Local energies of the ANNNI chain

Each site n ∈ ℤ has a spin ½, with Pauli matrices Xₙ, Yₙ, Zₙ, and

H = Σₙ [−ZₙZₙ₊₁ + 0.25 ZₙZₙ₊₂ − 2 Xₙ].

Bound the ground-state energy per site, e, by Barta's inequality with Jastrow functions.

Bounds are rounded outwards (lower ones down, upper ones and ⟨H⟩ up). Gaps come from the printed bounds.

No off-diagonal element in the z basis is positive. The ground state is then nonnegative, so for any ψ > 0, e is an average of the local energy Hψ/ψ per site over configurations, and at least its minimum.

For ψ = 1 the local energy is −2.75 on the repeated pattern ↑, −0.75 on ↑↓, −1.75 on ↑↑↓, −2 on ↑↑↑↓ and −2.25 on ↑↑↓↓, and a search of all patterns finds nothing lower than −2.75.

For ψ = Πₙ u^((1/2) ZₙZₙ₊₁), lowering Zₙ multiplies ψ by u^(−Zₙ₋₁ − Zₙ₊₁) (with the values before the move).

pattern | local energy | at u = 5/4
↑ | −0.75 − 2u⁻² | −2.0300
↑↓ | 1.25 − 2u² | −1.8750
↑↑↓ | −13/12 − (2/3)u² | −2.1250
↑↑↑↓ | −1 − 0.5(u⁻² + u²) | −2.1013
↑↑↓↓ | −2.25 | −2.2500

Each piece of the local energy depends on at most three consecutive spins, so a configuration is a path through overlapping words, and the lowest is a cycle. The table shows a few, including the lowest from a search of them all, the pattern ↑↑↓↓, so e ≥ −2.25. In units of 1/200, the pieces that depend on a word's last spin and on none later add up to −406 on ↑↑↑, −250 on ↑↑↓, −375 on ↑↓↑, −650 on ↑↓↓, −650 on ↓↑↑, −375 on ↓↑↓, −250 on ↓↓↑, −406 on ↓↓↓. With V equal to 0 on ↑↑, −200 on ↑↓, −200 on ↓↑, 0 on ↓↓, adding V(word without its first spin) − V(word without its last) brings each to −450 or more.

For ψ = Πₙ u^((1/2) ZₙZₙ₊₁) v^((1/2) ZₙZₙ₊₂), lowering Zₙ multiplies ψ by u^(−Zₙ₋₁ − Zₙ₊₁) v^(−Zₙ₋₂ − Zₙ₊₂).

pattern | local energy | at u = 5/4, v = 24/25
↑ | −0.75 − 2u⁻²v⁻² | −2.1389
↑↓ | 1.25 − 2u²v⁻² | −2.1408
↑↑↓ | −13/12 − (2/3)u²v² | −2.0433
↑↑↑↓ | −0.5(u⁻²v² + u²v²) − v⁻² | −2.1000
↑↑↑↓↓↓ | −1.75 − (2/3)u⁻²v² | −2.14322

With words of five spins, the search finds no cycle below the pattern ↑↑↑↓↓↓, so e ≥ −2.1433.

A matrix-product state of bond dimension 16 gives e ≤ −2.113650. Each row below optimizes one factor for every product of z components of its type and of even degree. The factors printed above were simplified, so a row of the same type can do better. A gap is the distance to −2.113650 as a fraction of |e| ≈ 2.113650.

products | factors | e ≥ | gap | some lowest patterns | ⟨H⟩ in ψ | time
pairs, distance ≤ 1 | 1 | −2.25 | 6.5% | ↑, ↑↑↓↓ | −2.096 | 0.01 s
pairs, distance ≤ 2 | 2 | −2.143 | 1.4% | ↑, ↑↓, ↑↑↑↓↓↓ | −2.11318 | 0.01 s
pairs, distance ≤ 3 | 3 | −2.1181 | 0.21% | ↑, ↑↑↓↓↓↓, ↑↑↑↑↓↓↓↓ | −2.11364 | 0.02 s
pairs, distance ≤ 4 | 4 | −2.1174 | 0.18% | ↑, ↑↓, ↑↑↓↓ | −2.11364 | 0.02 s
pairs, distance ≤ 5 | 5 | −2.1173 | 0.17% | ↑, ↑↓, ↑↑↓↓↓↓ | −2.11364 | 0.04 s
pairs, distance ≤ 6 | 6 | −2.1172 | 0.17% | ↑, ↑↓, ↑↑↑↑↑↓↓ | not computed | 0.1 s
degree ≤ 4, distance ≤ 5 | 15 | −2.11393 | 0.013% | ↑, ↑↑↓, ↑↓↓ | −2.11365 | 0.1 s
degree ≤ 4, distance ≤ 6 | 26 | −2.113751 | 0.0048% | ↑, ↑↑↓↓, ↑↑↑↓↓ | not computed | 1 s

So local energies and that state give −2.113751 ≤ e ≤ −2.113650. The lower bound comes from the optimized factors of the row “degree ≤ 4, distance ≤ 6”, by a separate certificate that is not printed. For comparison, locally translation-invariant density matrices on six spins give e ≥ −2.11393 (0.2 s), a gap of 0.000280, which is 2.8 times wider than the 0.000101 of local energies.